Ground state of a quantum graph with one independent loop and four Dirichlet ends

The wires are DG, GJ, KO of length 2; AB, AC, CK, GH, GI, JK, AO of length 3; BD, DE, DF, JL, BO, CO of length 6. On each, the Hamiltonian is −d²/dx². At an end marked O, ψ = 0. At the vertices A to L, ψ is continuous and its outgoing slopes add up to zero. Bound the lowest level λ₁.

Bounds are rounded outwards (lower ones down, upper ones up), and the tabulated energies are rounded up. Gaps come from the printed bounds.

The total length is 63, and cutting DE, DF, GH, GI or JL would isolate a part from O, so rearrangement onto an interval with one free end gives λ₁ ≥ π²/15876 ≥ 0.000621.

The torsion function w solves −w″ = 1. Its vertex values, named after the vertices, obey Σ(own − neighbour's)/ℓ = Σℓ/2, summed over a vertex's wires, of lengths ℓ:

6A − 2B − 2C = 27
−2A + 4B − D = 45
−2A + 5C − 2K = 36
−B + 6D − E − F − 3G = 60
−D + E = 18
−D + F = 18
−3D + 10G − 2H − 2I − 3J = 30
−2G + 2H = 9
−2G + 2I = 9
−3G + 6J − 2K − L = 33
−2C − 2J + 7K = 24
−J + L = 18

So (A, B, C, D, E, F, G, H, I, J, K, L) = (405, 662, 418, 1388, 1568, 1568, 1310, 1355, 1355, 1072, 460, 1252)/10.

wire | ℓ | w, with x from the first end | maximum | ∫w | ∫w²
AB | 3 | 81/2 + 151x/15 − x²/2 | 331/5 at B | 1623/10 | 8945.9
AC | 3 | 81/2 + 29x/15 − x²/2 | 42.37 at x = 29/15 | 1257/10 | 5267.6
BD | 6 | 331/5 + 151x/10 − x²/2 | 694/5 at D | 633 | 69427.7
CK | 3 | 209/5 + 29x/10 − x²/2 | 46.01 at x = 29/10 | 2679/20 | 5985.6
DE | 6 | 694/5 + 6x − x²/2 | 784/5 at E | 4524/5 | 136616.6
DF | 6 | 694/5 + 6x − x²/2 | 784/5 at F | 4524/5 | 136616.6
DG | 2 | 694/5 − 29x/10 − x²/2 | 694/5 at D | 4057/15 | 36586.3
GH | 3 | 131 + 3x − x²/2 | 271/2 at H | 402 | 53873.4
GI | 3 | 131 + 3x − x²/2 | 271/2 at I | 402 | 53873.4
GJ | 2 | 131 − 109x/10 − x²/2 | 131 at G | 3583/15 | 28623.1
JK | 3 | 536/5 − 189x/10 − x²/2 | 536/5 at J | 4641/20 | 18885.8
JL | 6 | 536/5 + 6x − x²/2 | 626/5 at L | 3576/5 | 85424.6
AO | 3 | 81/2 − 12x − x²/2 | 81/2 at A | 63 | 1733.4
BO | 6 | 331/5 − 241x/30 − x²/2 | 331/5 at B | 1083/5 | 10021.3
CO | 6 | 209/5 − 119x/30 − x²/2 | 209/5 at C | 717/5 | 4311.7
KO | 2 | 46 − 22x − x²/2 | 46 at K | 140/3 | 1441.6

For a positive function, the least value of −w″/w is a lower bound (Barta), so λ₁ ≥ 1/max w ≥ 0.006377. As a trial state, w gives λ₁ ≤ ∫w/∫w² ≈ 5595/657635, at most 0.008508.

A bound on λ₂ comes from the trace of the Green function. Between vertices it is the inverse R of the conductance matrix, and 655R has the lower triangle

A: 1035
B: 630 1534
C: 510 356 1174
D: 450 946 404 2884
E: 450 946 404 2884 6814
F: 450 946 404 2884 2884 6814
G: 390 750 420 2220 2220 2220 2710
H: 390 750 420 2220 2220 2220 2710 4675
I: 390 750 420 2220 2220 2220 2710 2710 4675
J: 330 554 436 1556 1556 1556 1890 1890 1890 2224
K: 240 260 460 560 560 560 660 660 660 760 910
L: 330 554 436 1556 1556 1556 1890 1890 1890 2224 760 6154

Setting ψ = 0 at all vertices lowers no level, and reduces Σ1/λₙ by T = Σℓ(Rᵤᵤ + Rᵤᵥ + Rᵥᵥ)/3 = (9597 + 8157 + 32184 + 7632 + 75492 + 75492 + 15628 + 30285 + 30285 + 13648 + 11682 + 63612 + 3105 + 9204 + 7044 + 1820)/1965 = 394867/1965. It leaves the lowest levels π²/36 and π²/36. So 1/λ₁ ≤ T + 36/π², or λ₁ ≥ 0.004887, and 1/λ₂ ≤ T + 72/π² − 1/0.008508, or λ₂ ≥ 0.011.

With more digits, the energy of w is 5594.800/657634.6 ≈ 0.0085075, and its variance is 63/657634.6 − 0.0085075² ≈ 2.342×10⁻⁵. Temple's bound is 0.0085075 − 2.342×10⁻⁵/(0.011 − 0.0085075), which leaves nothing. Each further step solves −v″ = w and replaces w by v. The table gives its energy and variance, and Temple's bound both with λ₂ ≥ 0.011 and with λ₂ ≥ 0.0369, which an exact count of levels proves.

step | upper | variance | lower, with 0.011 | with 0.0369 | smaller gap/upper | time so far
1 | 0.0085075 | 2.342×10⁻⁵ | no bound | 0.007682 | 9.7% | <1 ms
2 | 0.00822016 | 2.643×10⁻⁷ | 0.0081250 | 0.0082109 | 0.11% | 2 ms
3 | 0.008215187 | 5.13×10⁻⁹ | 0.00821334 | 0.00821500 | 0.0023% | 5 ms
4 | 0.0082150741 | 1.332×10⁻¹⁰ | 0.0082150262 | 0.0082150694 | 5.7×10⁻⁵% | 8 ms